80 bosons in a tilted double well with repulsion: bounds from sums of squares

80 bosons share two modes, with hopping 10, energy offset 8 and on-site interaction U = 1. S_z is half the population difference, and a constant is dropped. On the 81 states of S = 40, with [S_x, S_y] = iS_z,
H = S_z² − 20 S_x + 8 S_z.
Bound the lowest eigenvalue E.

Bounds are rounded outwards (lower ones down, upper ones up). Gaps and percentages come from the printed numbers, unless stated otherwise.

A coherent state along the unit vector n has ⟨S_x²⟩ = 1580 n_x² + 20, so ⟨H⟩ = 1580 n_z² − 800 n_x + 320 n_z + 20. At n = (√0.9936, 0, −0.08), E ≤ −792.92. At the unrounded minimum the curvatures of ⟨H⟩/S are 20.066 and 98.550, so harmonic fluctuations would lower its −792.925 by (√98.550 − √20.066)²/4, to −800.344 (uncertified). With m the projection on the unrounded best n, the states m = 39 and 38 lie 59.3 and 118 above m = 40, and |⟨40|H|38⟩| ≈ 27.9. Mixing m ≥ 38 gives E ≤ −799.217, m ≥ 36 gives E ≤ −800.258, m ≥ 32 gives E ≤ −800.464 and m ≥ 24 gives E ≤ −800.469.

Berezin–Lieb. H is an integral over coherent-state projectors, which resolve the identity, of a function found by S_x → 41 n_x and S_x² → 41·41.5 n_x² − 20.5. So E is at least that function's minimum on the sphere. The function is 1701.5 n_z² − 820 n_x + 328 n_z − 20.5. Adding 408.36 (n² − 1) and completing squares, E ≥ −20.5 − 408.36 − 410²/408.36 − 164²/2109.86 ≥ −853.26.

Real squares. Adding 0.25 times the Casimir S_x² + S_y² + S_z² = 1640 gives H + 410 = 0.25 S_x² + 0.25 S_y² + 1.25 S_z² − 20 S_x + 8 S_z. Completing each square, E ≥ −410 − 10²/0.25 − 4²/1.25 ≥ −822.80. Equality would need the sharp values S_x = 40, S_y = 0 and S_z = −3.2, against ΔS_y ΔS_z ≥ |⟨S_x⟩|/2 = 20.

Complex squares are positive too, and bring in the commutators:
A = 0.2449 S_x − 0.0087 iS_y − 9.7241, A†A = 0.05997601 S_x² + 0.00007569 S_y² − 4.76286418 S_x + 0.00213063 S_z + 94.55812081,
B = 1.2449 S_z − 0.5518 iS_y + 3.99565, B†B = 0.30448324 S_y² + 1.54977601 S_z² − 0.68693582 S_x + 9.94836937 S_z + 15.9652189225.
With 0.2449 times the Casimir,
H + 401.636 = 0.2449 S_x² + 0.2449 S_y² + 1.2449 S_z² − 20 S_x + 8 S_z = A†A/0.2449 + B†B/1.2449 + r S_y² − 9.7241²/0.2449 − 3.99565²/1.2449,
where r = 0.2449 − 0.0087²/0.2449 − 0.5518²/1.2449 ≈ 6.4×10⁻⁶ > 0. So E ≥ −401.636 − 9.7241²/0.2449 − 3.99565²/1.2449 ≥ −800.570.

Diagonalization gives E ≤ −800.46982, which is about 7.54 below the best coherent state's −792.925. Gaps are shares of that 7.54. The ground state's unrounded moments give ⟨A†A/0.2449⟩ ≈ 0.097, ⟨B†B/1.2449⟩ ≈ 0.0025 and ⟨r S_y²⟩ ≈ 0.00028. The harmonic estimate is too high by 1.7%. The best sums of squares of polynomials of degree d in the spin give these bounds, beside the (uncertified) moments of their dual solutions. Each row has its own certificate, which isn't printed, so d = 1 can beat the rounded squares above.
d | operators | E ≥ | gap | ⟨S_x²⟩ | ⟨S_y²⟩ | ⟨S_z²⟩ | ⟨S_x⟩ | ⟨S_z⟩ | time
1 | 4 | −800.56931 | 1.3% | 1576.12 | 44.78 | 19.10 | 39.70 | −3.21 | 20 ms
2 | 9 | −800.46983 | 0.00013% | 1576.60 | 44.18 | 19.22 | 39.70 | −3.21 | 50 ms
exact | – | −800.46983 | – | 1576.60 | 44.18 | 19.22 | 39.70 | −3.21 | –

For other spins, with the linear terms multiplied by S/40, the energy, that scale and each method's gap are below. The row S = 40 uses the figures above, and the others unrounded ones.
S | E ≤ | scale | Berezin–Lieb | real squares | d = 1 | d = 2
10 | −47.70 | 1.88 | 724% | 295% | 5.3% | ≤0.01%
20 | −197.03 | 3.77 | 708% | 295% | 2.6% | ≤0.01%
40 | −800.46 | 7.54 | 700% | 296% | 1.3% | 0.00013%
80 | −3226.54 | 15.1 | 695% | 296% | 0.66% | ≤0.01%